Intermediate Hamiltonians for a hollow Gaussian well

In the continuum in three dimensions, H = −∇² + V(r) (ħ = 1, mass ½), with V(r) = −60r²e^(−r²). Bound the lowest level E with ℓ = 0 and with ℓ = 1, by splitting off a solvable Coulomb Hamiltonian H₀ and projecting the rest on N functions. Errors, in brackets, are relative to the binding energy.

Bounds are rounded outwards (lower ones down, upper ones up), and the Sturmians' κ and Z in the safe direction. Errors come from the printed numbers.

Write H = H₀ + W with W > 0. By Cauchy–Schwarz, W ≥ Σ|i⟩(B⁻¹)ᵢⱼ⟨j| for any N functions, where Bᵢⱼ = ⟨i|1/W|j⟩. Bazley takes H₀'s lowest eigenstates, so the levels are bounded below by those of an N×N matrix, but capped at the first level of H₀ that is left out. Ritz's upper bound uses ⟨i|W|j⟩ in place of B⁻¹. Integrals and eigenvalues are enclosed in interval arithmetic, and errors are measured from the middle of a validated node count's interval. The tables give that matrix's lowest eigenvalue, the cap, and the resulting bounds.

For ℓ = 0, −16.04659 < E < −16.04658, and the next level is between −5.480 and −5.479. The base potential −27/r leaves W = 27/r − 60r²e^(−r²). H₀'s levels begin −729/4, −729/16 and −81/4, and its first two reduced radial functions are r e^(−27r/2) and (1 − 27r/4)r e^(−27r/4). In the first, ⟨1/W⟩ ≈ 0.00416963, whose inverse 239.829 replaces ⟨W⟩ ≈ 363.551. For N = 2, with normalized functions, B ≈ [[0.00416963, −0.00173001], [−0.00173001, 0.0257373]] and B⁻¹ ≈ [[246.710, 16.5834], [16.5834, 39.9688]].
N | matrix's lowest | cap | lower | Ritz | lower, next level
1 | 57.58 | −729/16 | −45.6 (184%) | 182 (1230%) | −45.6 (732%)
2 | −9.32 | −81/4 | −20.3 (27%) | 2.5 (116%) | −20.3 (270%)
3 | −17.19 | −729/64 | −17.2 (7.2%) | −15.28 (4.8%) | −11.40 (108%)
4 | −17.18 | −7.29 | −17.2 (7.2%) | −15.38 (4.2%) | −7.29 (33%)
6 | −17.06 | −729/196 | −17.1 (6.6%) | −15.56 (3.0%) | −6.16 (12%)
The cap sets the lower bound on E at N = 1 and 2.

The deeper base −55/r, tuned for N = 6, has the levels −756.25, −3025/16 and −3025/36. In its lowest state, ⟨1/W⟩ ≈ 0.000992504, whose inverse 1007.55 replaces ⟨W⟩ ≈ 1512.26. For N = 2, with normalized functions, B ≈ [[0.000992504, −0.000372047], [−0.000372047, 0.00405899]] and B⁻¹ ≈ [[1043.40, 95.6383], [95.6383, 255.133]].
N | matrix's lowest | cap | lower | Ritz | lower, next level
1 | 251.3 | −3025/16 | −190 (1080%) | 757 (4820%) | −190 (3370%)
2 | 30.44 | −3025/36 | −84.1 (424%) | 44.7 (379%) | −84.1 (1430%)
3 | −2.87 | −3025/64 | −47.3 (195%) | 2.2 (114%) | −47.3 (763%)
4 | −15.133 | −30.25 | −30.3 (89%) | −13.4 (16%) | −30.3 (453%)
6 | −16.0579 | −3025/196 | −16.058 (0.071%) | −15.984 (0.39%) | −15.44 (182%)
The cap sets the lower bound on E at N = 1, 2, 3 and 4.

Bound Coulomb states are not complete, but the Sturmians Sₙ, which are r e^(−κr) times Laguerre polynomials orthonormal in the weight 1/r, are. With a base −Z/r, they make H₀ + κ² diagonal, with entries 2κ(n + 1) − Z for n = 0, 1, …. Projecting W on Sₙ/r then proves E ≥ −κ² if that diagonal plus B⁻¹ is positive, and no omitted entry is negative. Any Z ≥ 25 keeps W positive, and Z is taken about as large as the omitted entries allow. The Ritz column uses its own κ, at which −κ² is its result. For N = 1, κ = 6.75 and Z = 27 give the entries −13.5 and 0, and B⁻¹ ≈ 26.4263 lifts the first to 13. For N = 2, κ = 4.5 and Z = 27 give the entries −18, −9 and 0. Then B ≈ [[0.04013139, −0.007631255], [−0.007631255, 0.06510137]], and the sum [[7.48625, 2.98753], [2.98753, 6.71086]] has determinant 41.
N | κ | Z | lower | Sturmian Ritz | time
1 | 6.75 | 27 | −45.6 (184%) | −6.1 (62%) | 50 ms
2 | 4.5 | 27 | −20.3 (27%) | −11.8 (26%) | 0.2 s
3 | 4.048 | 32.3 | −16.39 (2.1%) | −15.28 (4.8%) | 0.3 s
4 | 4.0158 | 40 | −16.127 (0.50%) | −15.56 (3.0%) | 0.4 s
6 | 4.00682 | 56 | −16.0547 (0.051%) | −15.952 (0.59%) | 0.6 s
From below, six Sturmians beat the best result with six bound states.

For ℓ = 1, −13.78403 < E < −13.78402, and the next level is between −3.055 and −3.054. With the base −27/r, H₀'s levels begin −729/16, −81/4 and −729/64, and its first two reduced radial functions are r²e^(−27r/4) and (1 − 9r/4)r²e^(−9r/2). In the first, ⟨1/W⟩ ≈ 0.01888416, whose inverse 52.9544 replaces ⟨W⟩ ≈ 83.6790. For N = 2, with normalized functions, B ≈ [[0.01888416, −0.02165671], [−0.02165671, 0.1903798]] and B⁻¹ ≈ [[60.8991, 6.92760], [6.92760, 6.04071]].
N | matrix's lowest | cap | lower | Ritz | lower, next level
1 | 7.39 | −81/4 | −20.3 (47%) | 38.2 (377%) | −20.3 (565%)
2 | −15.75 | −729/64 | −15.8 (15%) | −11.1 (19%) | −11.40 (273%)
3 | −15.57 | −7.29 | −15.6 (13%) | −12.3 (11%) | −7.29 (139%)
4 | −15.34 | −81/16 | −15.4 (12%) | −12.81 (7.1%) | −5.07 (66%)
6 | −15.08 | −729/256 | −15.1 (9.5%) | −13.15 (4.6%) | −4.28 (40%)
The cap sets the lower bound on E at N = 1.

The deeper base −55/r, tuned for N = 6, has the levels −3025/16, −3025/36 and −3025/64. In its lowest state, ⟨1/W⟩ ≈ 0.00335990, whose inverse 297.628 replaces ⟨W⟩ ≈ 375.911. For N = 2, with normalized functions, B ≈ [[0.00335990, −0.00129424], [−0.00129424, 0.00959900]] and B⁻¹ ≈ [[313.933, 42.3278], [42.3278, 109.885]].
N | matrix's lowest | cap | lower | Ritz | lower, next level
1 | 108.6 | −3025/36 | −84.1 (510%) | 187 (1460%) | −84.1 (2650%)
2 | 10.23 | −3025/64 | −47.3 (243%) | 20.2 (247%) | −47.3 (1450%)
3 | −11.68 | −30.25 | −30.3 (120%) | −8.6 (38%) | −30.3 (892%)
4 | −13.7548 | −3025/144 | −21.1 (53%) | −13.63 (1.1%) | −21.1 (591%)
6 | −13.79012 | −3025/256 | −13.7902 (0.045%) | −13.772 (0.087%) | −11.82 (287%)
The cap sets the lower bound on E at N = 1, 2, 3 and 4.

With Sturmians, the entries are 2κ(n + 2) − Z. For N = 1, κ = 4.5 and Z = 27 give the entries −9 and 0, and B⁻¹ ≈ 17.9696 lifts the first to 9.0. For N = 2, κ = 3.788 and Z = 30.2 give the entries −15.048, −7.472 and 0.104. Then B ≈ [[0.05229141, −0.02564275], [−0.02564275, 0.08714575]], and the sum [[7.30037, 6.57604], [6.57604, 5.93804]] has determinant 0.11.
N | κ | Z | lower | Sturmian Ritz | time
1 | 4.5 | 27 | −20.3 (47%) | −8.1 (41%) | 0.1 s
2 | 3.788 | 30.2 | −14.35 (4.1%) | −12.6 (8.6%) | 0.2 s
3 | 3.733 | 37 | −13.94 (1.1%) | −12.96 (6.0%) | 0.3 s
4 | 3.7209 | 44 | −13.846 (0.45%) | −13.60 (1.3%) | 0.5 s
6 | 3.7138 | 59 | −13.7924 (0.061%) | −13.750 (0.25%) | 0.8 s
From below, these Sturmians don't beat the best result with six bound states.